How much do the electrons of Lr⁸⁺ repel?

The lawrencium ion Lr⁸⁺ has 95 electrons and a fixed nucleus, with H = Σᵢ(−½∇ᵢ² − 103/rᵢ) + W (continuum, nonrelativistic, atomic units), where W sums 1/rᵢⱼ over 4465 pairs. Bound ⟨W⟩ and ⟨Σ1/rᵢ⟩ in an exact ground state, of energy E.

Bounds are rounded outwards (lower ones down, upper ones up). The gap and percentages come from the printed numbers.

The Hartree–Fock determinant [Xe] 4f¹⁴ 5d¹⁰ 5f¹⁴ 6s² 6p ²P° gives E ≤ −33541. So for any number t, a lower bound L on H + tW gives, in the ground state, t⟨W⟩ ≥ L − E ≥ L + 33541. Smearing the 95 electrons to Gaussians of width s lowers their repulsion, and their difference from a screening charge (charges q shaped like exp(−r²/a²)) has a positive Coulomb energy. Dropping that square gives Onsager's inequality W ≥ Σᵢu(rᵢ) − D, with u(r) = maxₛ[Σq erf(r/√(a² + s²))/r − 1/(√(2π)s)] and D = ΣΣqq′/√(π(a² + a′²)). That leaves independent electrons, whose lowest levels we add up. At t = 0, (q, a) = (3.3, 0.019), (14.2, 0.07), (35.9, 0.21), (40.6, 0.63) gives D ≤ 12574.35 (the unrounded sum of self-energies near 229, 1149, 2448, 1044 and cross terms near 729, 634, 240, 2599, 1026, 2477). At a few radii, with one term for each Gaussian and the smeared electron's self-energy last, adding the terms as rounded:

r | best s | u(r) | screened charge 103 − ru
0.01 | 0.011 | 159 + 225 + 192 + 73 − 36 = 613 | 96.9
0.03 | 0.016 | 100 + 211 + 191 + 73 − 25 = 550 | 86.5
0.1 | 0.034 | 33.0 + 132.2 + 177.3 + 72.0 − 11.7 = 402.8 | 62.7
0.3 | 0.081 | 11.0 + 47.3 + 112.6 + 67.1 − 4.9 = 233.1 | 33.1
1 | 0.28 | 3.30 + 14.20 + 35.90 + 38.97 − 1.42 = 90.95 | 12.1
3 | 1.2 | 1.10 + 4.73 + 11.96 + 13.51 − 0.33 = 30.97 | 10.1

Lower bounds on the filled levels of −½∇² − 103/r + u are 1s² −4707.28, 2s² −844.91, 2p⁶ −823.01, 3s² −226.27, 3p⁶ −214.74, 3d¹⁰ −192.52, 4s² −64.37, 4p⁶ −58.71, 4d¹⁰ −47.91, 4f¹⁴ −32.79, 5s² −18.03, 5p⁶ −15.63, 5d¹⁰ −11.27, 6s² −6.25, 5f¹⁴ −5.90, 6p −5.47, so E ≥ −21470.89 − 12574.35 ≥ −34046. That gap, 505 or 1.5% of the upper bound's size, gets divided by t, so t can't be small, while a large t distorts the atom.

The ground state's kinetic energy is |E| (virial theorem), so rescaling it gives the sharper 2|E| − t⟨W⟩ ≤ 2√(|E||L|). As |E| − √(|E||L|) grows with |E| here, 33541 may stand for |E|. The table shows both versions.

t | L | ⟨W⟩, plain | ⟨W⟩, rescaled
−1 | −49863 | ≤ 16322 | ≤ 14710
−0.7 | −44354 | ≤ 15448 | ≤ 14370
−0.5 | −41029 | ≤ 14976 | ≤ 14223
−0.3 | −37994 | ≤ 14844 | ≤ 14381
−0.2 | −36593 | ≤ 15260 | ≤ 14928
−0.15 | −35927 | ≤ 15907 | ≤ 15634
−0.07 | −34900 | ≤ 19415 | ≤ 19222
0.07 | −33239 | ≥ 4314 | ≥ 4324
0.15 | −32384 | ≥ 7713 | ≥ 7781
0.2 | −31888 | ≥ 8265 | ≥ 8369
0.3 | −30965 | ≥ 8586 | ≥ 8758
0.5 | −29381 | ≥ 8320 | ≥ 8595
0.7 | −28174 | ≥ 7667 | ≥ 8001

At t = −0.5, with u and D multiplied by 0.5, (q, a) = (2.6, 0.017), (9.7, 0.053), (30.4, 0.14), (52.2, 0.35) gives 0.5D ≤ 8386.90 (the unrounded sum of self-energies near 79.3, 354, 1317, 1553 and cross terms near 256, 316, 219, 1111, 807, 2375) and, per electron, the lower bounds 1s² −4957.59, 2s² −1042.39, 2p⁶ −1030.02, 3s² −372.51, 3p⁶ −365.39, 3d¹⁰ −351.79, 4s² −170.88, 4p⁶ −166.85, 4d¹⁰ −159.14, 4f¹⁴ −148.29, 5s² −94.39, 5p⁶ −92.15, 5d¹⁰ −87.91, 5f¹⁴ −82.08, 5g³ −75.22, so H + tW ≥ −32641.22 − 8386.90 ≥ −41029. Hence ⟨W⟩ ≤ 2(33541 − √(33541 × 41029))/(−0.5) ≤ 14223.

At t = 0.3, with u and D multiplied by 1.3, (q, a) = (4.2, 0.022), (16.4, 0.083), (36.9, 0.27), (23.1, 0.91) gives 1.3D ≤ 12256.34 (the unrounded sum of self-energies near 416, 1681, 2615, 304 and cross terms near 1177, 839, 156, 3143, 608, 1317) and, per electron, the lower bounds 1s² −4609.05, 2s² −775.77, 2p⁶ −748.48, 3s² −183.28, 3p⁶ −169.81, 3d¹⁰ −144.10, 4s² −38.92, 4p⁶ −32.98, 4d¹⁰ −21.91, 4f¹⁴ −6.92, 5s² −5.11, 5p⁶ −3.11, 27 at the edge of the continuum −0.01, so H + tW ≥ −18707.79 − 12256.34 ≥ −30965. Hence ⟨W⟩ ≥ 2(33541 − √(33541 × 30965))/0.3 ≥ 8758.

So 8758 ≤ ⟨W⟩ ≤ 14223, around the determinant's 12171. The width is 45% of that value and 11 times the energy gap, and rescaling removed 13% of the plain interval. The virial theorem also gives 103⟨Σ1/rᵢ⟩ = ⟨W⟩ + 2|E|, so ⟨Σ1/rᵢ⟩ is between (8758 + 67082)/103 ≥ 736 and (14223 + 68092)/103 ≤ 800. The determinant has 2 × 102.4 + 2 × 24.4 + 6 × 24.5 + 2 × 9.7 + 6 × 9.7 + 10 × 9.7 + 2 × 4.5 + 6 × 4.4 + 10 × 4.3 + 14 × 4.1 + 2 × 2.2 + 6 × 2.1 + 10 × 1.9 + 14 × 1.5 + 2 × 0.9 + 1 × 0.9 ≈ 771, subshell by subshell. The ratio of repulsion to nuclear attraction, ⟨W⟩/(⟨W⟩ + 2|E|), lies between 0.113 and 0.175.